The hyperfine ground state of an organic triplet with 11 nuclei

A spin 1, S₁, has H = Σ A S₁·I (model values, MHz) with 1 × ¹³C (I = 1/2, A = 60), 4 × ¹⁴N (I = 1, A = 24), 4 × ¹⁴N (I = 1, A = 10) and 2 × ¹H (I = 1/2, A = −8). Bound the lowest energy E₀.

Bounds are rounded outwards (lower ones down, upper ones up), term by term in the sums for δ and for the coupled state. Errors come from the printed bounds.

E₀ is at least the sum of the minima of H's parts, and for spins a ≤ b a dot product lies between −a(b+1) and ab. Nucleus by nucleus, E₀ ≥ −60×(1/2)×(1 + 1) − 4×24×1×(1 + 1) − 4×10×1×(1 + 1) − 2×8×1×(1/2) = −340.

Call the groups' total spins S₂ to S₅. A star of bonds has no sign problem, so by Perron–Frobenius the ground state has each at its largest size, K = 1/2 for S₂, 4×1 = 4 for S₃, 4×1 = 4 for S₄ and 2×1/2 = 1 for S₅. Lieb–Mattis gives its total spin, S = |1/2 + 4 + 4 − 1 − 1| = 13/2. The collinear state gives E₀ ≤ −1×(60×1/2 + 24×4 + 10×4 + 8×1) = −174, and group by group E₀ ≥ −60×(1/2)×(1 + 1) − 24×1×(4 + 1) − 10×1×(4 + 1) − 8×1×1 = −238.

Slice the couplings into nested layers, each with one coupling to a sum of spins S(…):
  36 S₁·S₂ ≥ −36×(1/2)×(1 + 1) = −36
  14 S₁·S(2,3) ≥ −14×1×(9/2 + 1) = −77
  10 S₁·S(2,3,4) ≥ −10×1×(17/2 + 1) = −95
  −8 S₁·S₅ ≥ −8×1×1 = −8
So E₀ ≥ −216.

The negative couplings give at least −8, and the positive ones can be treated better. Split S₁ into 2 spins 1/2, and minimize each alone. For spin 1/2 and A > 0 the ground state has every group up and the central spin down, mixed with single flip-flops. Its energy is −ΣAK/2 − δ, where the secular equation reads δ = Σ A²K/(2ΣAK + 2δ − A). Here 2ΣAK = 332 and A²K = 60²×1/2 = 1800, 24²×4 = 2304, 10²×4 = 400. The right side falls with δ, so upper and lower bounds alternate, starting from half the largest A:
  δ ≤ 30 gives δ ≥ 1800/332 + 2304/368 + 400/382 ≥ 5.42 + 6.26 + 1.04 = 12.72
  δ ≥ 12.72 gives δ ≤ 1800/297.44 + 2304/333.44 + 400/347.44 ≤ 6.06 + 6.91 + 1.16 = 14.13
  δ ≤ 14.13 gives δ ≥ 1800/300.26 + 2304/336.26 + 400/350.26 ≥ 5.994 + 6.851 + 1.142 = 13.987
  δ ≥ 13.987 gives δ ≤ 1800/299.974 + 2304/335.974 + 400/349.974 ≤ 6.001 + 6.858 + 1.143 = 14.002
So E₀ ≥ −8 − 2×(332/4 + 14.002) = −202.004.

From above, couple spins of sizes a and b to c (a ⊗ b → c), step by step. In a coupled state Sᵢ acts as gᵢS(X) (projection theorem), with g = 1 at first. Joining X to Y adds the energy G times the product S(X)·S(Y), where G = Σ A gᵢgⱼ over the bonds between them:
  Align S(3,4) to 8: g = 1/2.
  S(3,4) with S₅, 8 ⊗ 1 → 7: product (56 − 72 − 2)/2 = −9, G = 0, energy 0; g scales by (72 − 9)/56 = 9/8 and −1/8.
  S₂ with S(3,4,5), 1/2 ⊗ 7 → 15/2: product (63.75 − 0.75 − 56)/2 = 3.5, G = 0, energy 0; g scales by (0.75 + 3.5)/63.75 = 1/15 and 14/15.
  S₁ with S(2,3,4,5), 1 ⊗ 15/2 → 13/2: product (48.75 − 2 − 63.75)/2 = −8.5, G = 60×(1/15) + 24×(21/40) + 10×(21/40) − 8×(−7/60) = 1367/60, energy < −193.65.
So E₀ ≤ −193.65, with S = 13/2.

Diagonalizing 45 states certifies −200.56 ≤ E₀ ≤ −200.55 MHz. Measured from the upper end, and relative to the 26.55 that it gains below the collinear state, the errors are 525% for nuclei, 141% for groups, 58% for layers, 5.5% for δ and 26% for the coupled state. At total Sᶻ = 13/2, ⟨Sᶻ⟩ ≈ −0.826 for S₁, 0.432 for S₂, 3.826 for S₃, 3.932 for S₄ and −0.864 for S₅.